Two-electron density-matrix bounds for triplet Se₂, (12e, 8o)

The bond length is set to 2.17 Å. H is the Coulomb Hamiltonian of 12 electrons in the 8 natural orbitals of a ³B₁g CASSCF/cc-pVDZ solution, with 28 inner orbitals (7 ag, 1 b₁g, 3 b₂g, 3 b₃g, 1 au, 7 b₁u, 3 b₂u, 3 b₃u) kept full. This finite model is defined by its integrals in double precision, and its lower bounds say nothing about the continuum.

Orbitals (D2h labels; main atomic weights):
1 (ag): mainly s (σ); Se 4s 97%
2 (b₁u): mainly s (σ); Se 4s 88%, Se 4p 12%
3 (b₂u), 4 (b₃u): π; Se 4p 99%
5 (ag): σ; Se 4p 96%
6 (b₂g), 7 (b₃g): π*; Se 4p 100%
8 (b₁u): σ*; Se 4p 84%, Se 4s 12%

The determinant Φ with occupations |22222110⟩ and unpaired spins up lies at −4799.6302 hartree. E is H's lowest triplet eigenvalue, in millihartree (mEh) from there, and −E will be called the correlation energy. How closely does each positivity condition bound E, and what does it forbid?

Energy bounds are rounded outwards (lower ones down, upper ones up). The gaps and percentages that follow come from the printed numbers, and are rounded down where marked ≥.

⟨H⟩ is linear in the one- and two-electron density matrices (the moments), so its minimum under conditions that every state obeys is a lower bound, here certified in interval arithmetic. The minimizing moments are called the optimum. With annihilators a, occupations n = a†a and their total N, ⟨B†B⟩ ≥ 0 for any linear combination B of monomials aa (D), a†a† (Q) or a†a (G). For aaa (T1) or a†aa (T2), the three-electron terms cancel in ⟨B†B + BB†⟩ ≥ 0. With S_z = S = 1, the sum rules are ⟨X(N↑ − 7)⟩ = ⟨X(N↓ − 5)⟩ = ⟨XS₊⟩ = 0 for X = 1 or a†a. They fix 21 ↑↑, 35 ↑↓ and 10 ↓↓ electron pairs, and 0, 3 and 3 hole pairs. The 480 distinct moments fill blocks of these sizes.
operators | Ag | B₁g | B₂g | B₃g | Au | B₁u | B₂u | B₃u
D, Q, ΔS_z = 0 | 12 | 4 | 8 | 8 | 4 | 12 | 8 | 8
D, Q, ΔS_z = ±1 | 2 | 2 | 4 | 4 | 2 | 6 | 4 | 4
G, ΔS_z = 0 | 24 | 8 | 16 | 16 | 8 | 24 | 16 | 16
G, ΔS_z = ±1 | 12 | 4 | 8 | 8 | 4 | 12 | 8 | 8
T1, ΔS_z = ±1/2 | 32 | 24 | 28 | 28 | 24 | 32 | 28 | 28
T1, ΔS_z = ±3/2 | 6 | 8 | 7 | 7 | 8 | 6 | 7 | 7
T2, ΔS_z = ±1/2 | 112 | 72 | 92 | 92 | 72 | 112 | 92 | 92
T2, ΔS_z = ±3/2 | 32 | 24 | 28 | 28 | 24 | 32 | 28 | 28

H couples Φ by V = 71 mEh to a function with occupations |22112220⟩ that lies Δ = 266 above it, so those two alone reach about Δ/2 − √(V² + Δ²/4) = −18. Full CI (48 ³B₁g functions) gives a state Ψ with the leading weights |22222110⟩ 0.936, |22112220⟩ 0.026, |22211211⟩ 0.013, |22121121⟩ 0.013, |22220112⟩ 0.0068, |22110222⟩ 0.0015 and occupations 1.999, 1.996, 1.959, 1.959, 1.957, 1.041, 1.041, 0.049. Ψ proves E ≤ −49.0988 and is numerically exact, so a lower bound's gap to that is its own slack. Among cheaper upper bounds, CISD (25 functions) gives −46.9 and CISDT (42 functions) gives −47.42, with excitations counted by orbital occupations.

In the ladder, Pauli caps each spin orbital at one electron. An eigenvalue is the least value of a condition's mean square over B with coefficients of norm 1, and the last column has those below −10⁻⁵ of the next two conditions, at each optimum.
conditions | E ≥ | gap | gap over −E | seconds | eigenvalues
D | −10101 | 10051.9012 | 20473% | 0.1 | Q −4.8, G −30
D+Pauli | −6224 | 6174.9012 | 12576% | 0.09 | Q −1.0, G −8.3
DQ | −181.4 | 132.3012 | 269% | 0.1 | G −0.58, T1 −0.27
DG | −62.48 | 13.3812 | 27% | 0.2 | Q −0.035, T1 −0.011
DQG | −50.926 | 1.8272 | 3.7% | 0.3 | T1 −0.0014, T2 −0.0040
DQG+T1 | −50.742 | 1.6432 | 3.3% | 0.5 | T2 −0.0033
DQG+T2 | −49.1383 | 0.0395 | 0.080% | 3.2 | –
DQG+T1+T2 | −49.1383 | 0.0395 | 0.080% | 3.6 | –

D alone lets orbital 2 [mainly s (σ)] hold 5.81 electrons, and Pauli closes 39% of the D gap.

The D+Pauli optimum violates Q, for example on orbitals 2 [mainly s (σ)] and 4 [π]. For B = a†₂↑a†₄↑, B†B = (1−n₂↑)(1−n₄↑) = 1 − n₂↑ − n₄↑ + n₂↑n₄↑ has the rounded mean 0.000 in Ψ, but −0.835 in that optimum. In all, Q closes 98% of the D+Pauli gap. Imposing this inequality alone gives E ≥ −6208, or 0.3% of the gain from Q. All of Q on these 2 orbitals gives E ≥ −6170, or 0.9% of that gain.

The DQ optimum violates G, for example on orbitals 3, 4 [π], 5 [σ], 6, 7 [π*] and 8 [σ*]. Take B₁ = a†₆↓a₄↓, B₂ = a†₃↓a₇↓ and B₃ = a†₅↓a₈↓.
rounded mean of | Ψ | DQ
B₁†B₁ = n₄↓(1−n₆↓) = n₄↓ − n₄↓n₆↓ | 0.959 | 0.867
B₂†B₂ = (1−n₃↓)n₇↓ = n₇↓ − n₃↓n₇↓ | 0.040 | 0.132
B₃†B₃ = (1−n₅↓)n₈↓ = n₈↓ − n₅↓n₈↓ | 0.019 | 0.130
B₁†B₂ = a†₄↓a₆↓a†₃↓a₇↓ = −a†₃↓a†₄↓a₇↓a₆↓ | −0.159 | −0.338
B₁†B₃ = a†₄↓a₆↓a†₅↓a₈↓ = a†₄↓a†₅↓a₈↓a₆↓ | 0.075 | 0.334
B₂†B₃ = a†₇↓a₃↓a†₅↓a₈↓ = −a†₅↓a†₇↓a₈↓a₃↓ | −0.019 | 0.001
For B = B₁ + B₂ − B₃, the last column gives ⟨B†B⟩ = 0.867 + 0.132 + 0.130 − 2×0.338 − 2×0.334 − 2×0.001 = −0.217, against 0.588 in Ψ. In all, G closes 99% of the DQ gap. Imposing this 3×3 block alone gives E ≥ −172.0, or 7.2% of the gain from G. All of G on these 6 orbitals gives E ≥ −54.05, or 98% of that gain.

The DG optimum violates Q, for example on orbitals 6, 7 [π*]. For B = a†₆↑a†₇↑, B†B = (1−n₆↑)(1−n₇↑) = 1 − n₆↑ − n₇↑ + n₆↑n₇↑ has the rounded mean 0.000 in Ψ, but −0.015 in that optimum. In all, Q closes 86% of the DG gap. Imposing this inequality alone gives E ≥ −61.87, or 5.3% of the gain from Q. All of Q on these 2 orbitals gives E ≥ −61.87, or 5.3% of that gain.

The DQG optimum violates T1, for example on orbitals 1 [mainly s (σ)], 3, 4 [π] and 6, 7 [π*]. Take B₁ = a₄↓a₃↓a₁↓ and B₂ = a₇↓a₆↓a₁↓ (braces are anticommutators).
rounded mean of | Ψ | DQG
{B₁†, B₁} = n₁↓n₃↓n₄↓ + (1−n₁↓)(1−n₃↓)(1−n₄↓) = 1 − n₁↓ − n₃↓ − n₄↓ + n₁↓n₃↓ + n₁↓n₄↓ + n₃↓n₄↓ | 0.9457 | 0.9427
{B₂†, B₂} = n₁↓n₆↓n₇↓ + (1−n₁↓)(1−n₆↓)(1−n₇↓) | 0.0279 | 0.0304
{B₁†, B₂} = [n₁↓ + (1−n₁↓)]a†₃↓a†₄↓a₇↓a₆↓ = a†₃↓a†₄↓a₇↓a₆↓ | 0.1592 | 0.1709
In the last column the cross term's size exceeds the Cauchy–Schwarz limit √(0.9427×0.0304) = 0.1693. For B = B₁ − 6B₂, ⟨B†B + BB†⟩ = 0.9427 + 36×0.0304 − 12×0.1709 = −0.0137, against 0.0397 in Ψ. In all, T1 closes 10% of the DQG gap. Imposing this 2×2 block alone gives E ≥ −50.911, or 8.2% of the gain from T1. All of T1 on these 5 orbitals gives E ≥ −50.911, or 8.2% of that gain.

The DQG optimum violates T2, for example on orbitals 3, 4 [π], 5 [σ], 6, 7 [π*] and 8 [σ*]. Take B₁ = a†₈↓a₄↓a₃↓, B₂ = a†₈↓a₇↓a₆↓ and B₃ = a†₅↓a₆↓a₃↓.
rounded mean of | Ψ | DQG
{B₁†, B₁} = n₃↓n₄↓(1−n₈↓) + (1−n₃↓)(1−n₄↓)n₈↓ = n₈↓ + n₃↓n₄↓ − n₃↓n₈↓ − n₄↓n₈↓ | 0.9392 | 0.9355
{B₂†, B₂} = n₆↓n₇↓(1−n₈↓) + (1−n₆↓)(1−n₇↓)n₈↓ | 0.0353 | 0.0369
{B₃†, B₃} = n₃↓(1−n₅↓)n₆↓ + (1−n₃↓)n₅↓(1−n₆↓) | 0.0134 | 0.0136
{B₁†, B₂} = [(1−n₈↓) + n₈↓]a†₃↓a†₄↓a₇↓a₆↓ = a†₃↓a†₄↓a₇↓a₆↓ | 0.1592 | 0.1709
{B₁†, B₃} = −[n₃↓ + (1−n₃↓)]a†₄↓a†₅↓a₈↓a₆↓ = −a†₄↓a†₅↓a₈↓a₆↓ | −0.0749 | −0.0802
{B₂†, B₃} = −[n₆↓ + (1−n₆↓)]a†₅↓a†₇↓a₈↓a₃↓ = −a†₅↓a†₇↓a₈↓a₃↓ | −0.0189 | −0.0215
For B = B₁ − 8B₂ − 7B₃, the last column gives ⟨B†B + BB†⟩ = 0.9355 + 64×0.0369 + 49×0.0136 − 16×0.1709 + 14×0.0802 − 112×0.0215 = −0.0561, against 0.2396 in Ψ. In all, T2 closes 98% of the DQG gap. Imposing this 3×3 block alone gives E ≥ −50.918, or 0.4% of the gain from T2. All of T2 on these 6 orbitals gives E ≥ −50.209, or 40% of that gain.

The DQG+T1 optimum violates T2, for example on orbitals 3, 4 [π], 5 [σ], 6, 7 [π*] and 8 [σ*]. Take B₁ = a†₃↑a₈↓a₇↓, B₂ = a†₄↑a₈↓a₆↓ and B₃ = a†₈↑a₈↓a₅↓.
rounded mean of | Ψ | DQG+T1
{B₁†, B₁} = (1−n₃↑)n₇↓n₈↓ + n₃↑(1−n₇↓)(1−n₈↓) = n₃↑ − n₃↑n₇↓ − n₃↑n₈↓ + n₇↓n₈↓ | 0.9442 | 0.9394
{B₂†, B₂} = (1−n₄↑)n₆↓n₈↓ + n₄↑(1−n₆↓)(1−n₈↓) | 0.9442 | 0.9394
{B₃†, B₃} = n₅↓(1−n₈↑)n₈↓ + (1−n₅↓)n₈↑(1−n₈↓) | 0.0009 | 0.0002
{B₁†, B₂} = −[n₈↓ + (1−n₈↓)]a†₄↑a†₇↓a₆↓a₃↑ = −a†₄↑a†₇↓a₆↓a₃↑ | 0.0004 | 0.0005
{B₁†, B₃} = [n₈↓ + (1−n₈↓)]a†₇↓a†₈↑a₅↓a₃↑ = a†₇↓a†₈↑a₅↓a₃↑ | −0.0161 | −0.0184
{B₂†, B₃} = [n₈↓ + (1−n₈↓)]a†₆↓a†₈↑a₅↓a₄↑ = a†₆↓a†₈↑a₅↓a₄↑ | −0.0161 | −0.0184
For B = B₁ + B₂ + 34B₃, the last column gives ⟨B†B + BB†⟩ = 0.9394 + 0.9394 + 1156×0.0002 + 2×0.0005 − 68×0.0184 − 68×0.0184 = −0.3914, against 0.7400 in Ψ. In all, T2 closes 98% of the DQG+T1 gap. Imposing this 3×3 block alone gives E ≥ −50.731, or 0.7% of the gain from T2. All of T2 on these 6 orbitals gives E ≥ −50.175, or 35% of that gain.

The optima's moments, here and above, are uncertified. In this selection, n with no arrow counts both spins, and S is an orbital's spin.
rounded mean of | Ψ | DQG+T1+T2 | DQG+T1 | DQG | DQ
n₁ | 1.999 | 1.999 | 1.999 | 1.999 | 1.998
n₂ | 1.996 | 1.996 | 1.996 | 1.996 | 1.991
n₃, n₄ | 1.959 | 1.959 | 1.955 | 1.955 | 1.868
n₅ | 1.957 | 1.957 | 1.953 | 1.954 | 1.740
n₆, n₇ | 1.041 | 1.041 | 1.045 | 1.045 | 1.132
n₈ | 0.049 | 0.049 | 0.053 | 0.053 | 0.270
a†₈↑a†₈↓a₅↓a₅↑ | −0.086 | −0.087 | −0.090 | −0.091 | −0.333
a†₈↑a†₈↓a₂↓a₂↑ | −0.033 | −0.033 | −0.036 | −0.037 | −0.023
a†₈↑a†₈↓a₁↓a₁↑ | −0.019 | −0.019 | −0.021 | −0.021 | −0.012
S₆·S₇ | 0.237 | 0.237 | 0.235 | 0.235 | 0.217
S₅·S₈ | −0.019 | −0.018 | −0.021 | −0.020 | 0.000

So −49.1383 ≤ E ≤ −49.0988. CISD provably holds at least 46.9/50.926 ≥ 92.0% of the correlation energy by DQG, and 46.9/49.1383 ≥ 95.4% by DQG+T1+T2.